Casimir bounds for Mn₁₀ as a 10-site fragment of the honeycomb lattice

Sites 1, 3, 4, 6, 7, 8, 9 are Mn³⁺ (s = 2); sites 2, 5, 10 are Mn⁴⁺ (s = 3/2). H = Σ J Sᵢ·Sⱼ over 10 bonds (model values, cm⁻¹):
J = 40 on 1–2, 2–3, 3–5, 5–7, 7–10, 9–10
J = 4 on 3–4, 4–6, 6–8, 7–8
Bound E₀, the lowest of its 5,000,000 energies, by splitting H into solvable pieces.

Bounds are rounded outwards (lower ones down, upper ones up). Gaps, the slack and its shares come from the printed numbers.

If H is a sum of pieces, E₀ is at least the sum of their lowest eigenvalues. S(A) sums the spins on the sites A, so S(A)² = Σ s(s+1) + 2Σ Sᵢ·Sⱼ. Two such spins of sizes a and b, coupled to c (written a ⊗ b → c), have S(A)·S(B) = [c(c+1) − a(a+1) − b(b+1)]/2. Images are under (1 9)(2 10)(3 7)(4 8).

Minimizing each bond, E₀ ≥ −6×40×(3/2)×(2 + 1) − 4×4×2×(2 + 1) = −1176. That would need S₃·S(2,4,5) = −2×4.5 − 6 = −15, below its minimum −12.

A star is a site with some of its neighbours. A linear program shares the couplings among stars:
  40 S₂·S(1,3) ≥ −40×(3/2)×(4 + 1) = −300; likewise S₁₀·S(7,9)
  4 S₄·S(3,6) ≥ −4×2×(4 + 1) = −40; likewise S₈·S(6,7)
  40 S₅·S(3,7) ≥ −40×(3/2)×(4 + 1) = −300
So E₀ ≥ −2×300 − 2×40 − 300 = −980.

Any state's mean energy bounds E₀ from above. A collinear state with 2, 4, 5, 8, 10 down satisfies every bond and gives −6×120 − 4×16 = −784. In a coupled state Sᵢ acts as gᵢS(A) (projection theorem), with g = 1 at first. Joining A to B adds the energy K times the product S(A)·S(B), where K = Σ J gᵢgⱼ over the bonds between them:
  Align S(1,3) to 4: g = 1/2.
  Align S(4,8) to 4: g = 1/2.
  Align S(7,9) to 4: g = 1/2.
  S(1,3) with S₂, 4 ⊗ 3/2 → 5/2: product (8.75 − 20 − 3.75)/2 = −7.5, K = 2×40×(1/2) = 40, energy −300; g scales by (20 − 7.5)/8.75 = 10/7 and −3/7.
  S(7,9) with S₁₀, 4 ⊗ 3/2 → 5/2: product (8.75 − 20 − 3.75)/2 = −7.5, K = 2×40×(1/2) = 40, energy −300; g scales by (20 − 7.5)/8.75 = 10/7 and −3/7.
  S(1,2,3) with S(7,9,10), 5/2 ⊗ 5/2 → 5: product (30 − 8.75 − 8.75)/2 = 6.25, K = 0, energy 0; g scales by 1/2 and 1/2.
  S(1,2,3,7,9,10) with S₅, 5 ⊗ 3/2 → 7/2: product (15.75 − 30 − 3.75)/2 = −9, K = 2×40×(5/14) = 200/7, energy −1800/7; g scales by (30 − 9)/15.75 = 4/3 and −1/3.
  S(1,2,3,5,7,9,10) with S₆, 7/2 ⊗ 2 → 11/2: product (35.75 − 15.75 − 6)/2 = 7, K = 0, energy 0; g scales by (15.75 + 7)/35.75 = 7/11 and 4/11.
  S(1,2,3,5,6,7,9,10) with S(4,8), 11/2 ⊗ 4 → 3/2: product (3.75 − 35.75 − 20)/2 = −26, K = 2×4×(10/33)×(1/2) + 2×4×(4/11)×(1/2) = 8/3, energy −208/3.
So E₀ ≤ −2×300 − 1800/7 − 208/3 = −19456/21, with S = 3/2.

method | certified E₀ | relative gap to −950.88
10 bonds | ≥ −1176.00 | 24%
+ 14 stars | ≥ −980.00 | 3.1%
+ mixtures of S(A)², S(B)², S(A)·S(B) (1 s) | ≥ −980.00 | 3.1%
SDP, ⟨O†O⟩ ≥ 0 for O linear in the spins (25 moments, <0.1 s) | ≥ −1234.43 | 30%
SDP, O quadratic (560 moments, 0.5 s) | ≥ −953.55 | 0.28%
collinear | ≤ −784.00 | 18%
coupled | ≤ −926.47 | 2.6%
matrix-product state (80 multiplets kept, S = 3/2, 1 s) | ≤ −950.88 | 0

Uncertified ⟨Sᵢ·Sⱼ⟩, averaged over images, in the matrix-product state (coupled state in brackets): −3.88 (−3.75) on 1–2, −3.50 (−3.75) on 2–3, −3.95 (−3.94) on 3–4, −3.62 (−3.21) on 3–5, −4.90 (−4.73) on 4–6. The last split's slack, −950.88 + 980 = 29.12, divides among its pieces by how far their means in that state (from unrounded correlations) exceed their minima:
piece | mean | minimum | share with images
40 S₅·S(3,7) | −289.5 | −300 | 36%
40 S₂·S(1,3) | −295.3 | −300 | 32%
4 S₄·S(3,6) | −35.4 | −40 | 32%